Ising model on the close-packed bilayer: how to share the energy among clusters

The infinite close-packed bilayer consists of the integer points (x, y, z) with z = 0 or 1 and x − y ≡ z mod 3, with metric R² = x² + xy + y² + 2z². Each site has a spin σ = ±1, and H = Σ J σᵢσⱼ, counting each pair once, with couplings labelled by symmetry class.

class | R² | example | pairs per site
1 | 3 | (0,0,0) to (1,1,0), Δz = 0 | 3
1′ | 3 | (0,0,0) to (1,0,1), Δz = ±1 | 3/2
2 | 6 | (0,0,0) to (0,2,1) | 3/2

Bound the ground-state energy per site, E₀, for (J₁, J₁′, J₂) = (8, 5, 2), (3, 3, 2) and (5, 4, −4).

With spatial averages C = ⟨σᵢσⱼ⟩, the energy per site is E = 3J₁C₁ + (3/2)J₁′C₁′ + (3/2)J₂C₂. If a cluster's energy ε averages to E over its symmetry images, then E₀ ≥ min ε. Equal shares divide each coefficient by the number of such terms in the cluster. Optimized shares, from a linear program, move weight between terms that are congruent under the lattice's symmetries. Consistent marginals also allow differences of congruent products that are not in H, which average to zero too. Every bound is checked exactly on all states. The clusters need not be nested, and a site's letter also stands for its value.

sites | cluster | terms in C₁, C₁′, C₂ | states up to symmetry
6 | a (0,0,0), b (1,1,0), c (−1,2,0), d (1,0,1), e (−1,1,1), f (0,2,1) | 6, 6, 3 | 13
7 | a (1,−2,0), b (2,−1,0), c (0,0,0), d (3,0,0), e (1,1,0), f (−1,2,0), g (1,0,1) | 9, 3, 3 | 40
8 | a (2,−1,0), b (0,0,0), c (3,0,0), d (1,1,0), e (0,−1,1), f (−2,0,1), g (1,0,1), k (−1,1,1) | 10, 5, 4 | 88
10 | a (2,−1,0), b (0,0,0), c (3,0,0), d (1,1,0), e (−1,2,0), f (2,2,0), g (0,3,0), k (1,0,1), l (2,1,1), m (0,2,1) | 15, 9, 6 | 208
12 | a (2,−1,0), b (0,0,0), c (−2,1,0), d (1,1,0), e (−1,2,0), f (0,3,0), g (0,−1,1), k (1,0,1), l (−1,1,1), m (2,1,1), o (0,2,1), p (−2,3,1) | 18, 12, 9 | 430

The 6-site cluster can be checked by hand. The table below lists its states up to symmetry and a flip of all spins, with their sums of the terms in C₁, C₁′, C₂, and their energies.
For (8, 5, 2), equal shares for (C₁, C₁′, C₂) are (4, 5/4, 1), which gives ε₁ ≥ −19/2.
For (3, 3, 2), equal shares are (3/2, 3/4, 1), which gives ε₂ ≥ −9/2.
For (5, 4, −4), equal shares are (5/2, 1, −2), which gives ε₃ ≥ −13.

abcdef | sums of its terms | 4ε₁ | 4ε₂ | 2ε₃
++++++ | 6, 6, 3 | 138 | 66 | 30
+++++− | 2, 2, 1 | 46 | 22 | 10
++++−− | 2, −2, −1 | 18 | 2 | 10
+++−−− | 6, −6, −3 | 54 | 6 | 30
++−++− | −2, 2, −1 | −26 | −10 | −2
++−+−− | −2, 2, −3 | −34 | −18 | 6
++−−++ | −2, −2, 3 | −30 | −6 | −26
++−−+− | −2, −2, 1 | −38 | −14 | −18

For (8, 5, 2), take σ = −1 only where y + 2z ≡ 0, 1 mod 4 (8-site cell). Its moments (C₁, C₁′, C₂) are (−1/3, −1/3, 1/3), so E₀ ≤ −19/2. The table gives a lowest state of each cluster under equal shares, and its lower bounds. Gaps, in brackets, are relative to the ordering energy (a uniformly random configuration’s energy minus this one’s), 19/2. Consistent marginals gain nothing over optimized shares on these clusters. An entry “same” repeats the bound to its left.

sites | lowest state | equal | optimized
6 | ++−−+− | −19/2 | same
7 | +−−+−++ | −25/2 (32%) | −23/2 (21%)
8 | +−−++−−+ | −159/10 (67%) | −23/2 (21%)
10 | +−−+++−+−− | −361/30 (27%) | −19/2
12 | +−+−−+−++−+− | −11 (16%) | −19/2

So E₀ = −19/2. On 7 sites equal shares pick +−−+−++, which, averaged over the cluster's symmetries, gives ⟨bc⟩ = 1 but ⟨ab⟩ = −1, although these are congruent.

For (3, 3, 2), take σ = −1 only where x + y + z ≡ 0 mod 2 (4-site cell). Its moments are (−1/3, 1/3, −1), so E₀ ≤ −9/2. Gaps, in brackets, are relative to the ordering energy, 9/2. Consistent marginals gain nothing over optimized shares on these clusters.

sites | lowest state | equal | optimized
6 | ++−+−− | −9/2 | same
7 | ++−−++− | −11/2 (22%) | same
8 | +++−−−−+ | −57/10 (27%) | −11/2 (22%)
10 | +−−+++−+−− | −47/10 (4.4%) | −9/2
12 | +−+−−+−++−+− | −6 (33%) | −9/2

So E₀ = −9/2. On 8 sites equal shares pick +++−−−−+, which gives ⟨bg⟩ = −1 but ⟨ag⟩ = 0.

For (5, 4, −4), take σ = −1 only where x + y ≡ 0 mod 2 (4-site cell). Its moments are (−1/3, −1/3, 1), so E₀ ≤ −13. Gaps, in brackets, are relative to the ordering energy, 13. Consistent marginals gain nothing over optimized shares on these clusters.

sites | lowest state | equal | optimized
6 | ++−−++ | −13 | same
7 | +−−+−++ | −17 (31%) | −13
8 | +−−++−−+ | −93/5 (43%) | −13
10 | ++−−−++−++ | −13 | same
12 | +++−−++−−+++ | −13 | same

So E₀ = −13.

The linear programs for the two largest clusters took 0.09 s on 10 sites and 0.1 s on 12 sites.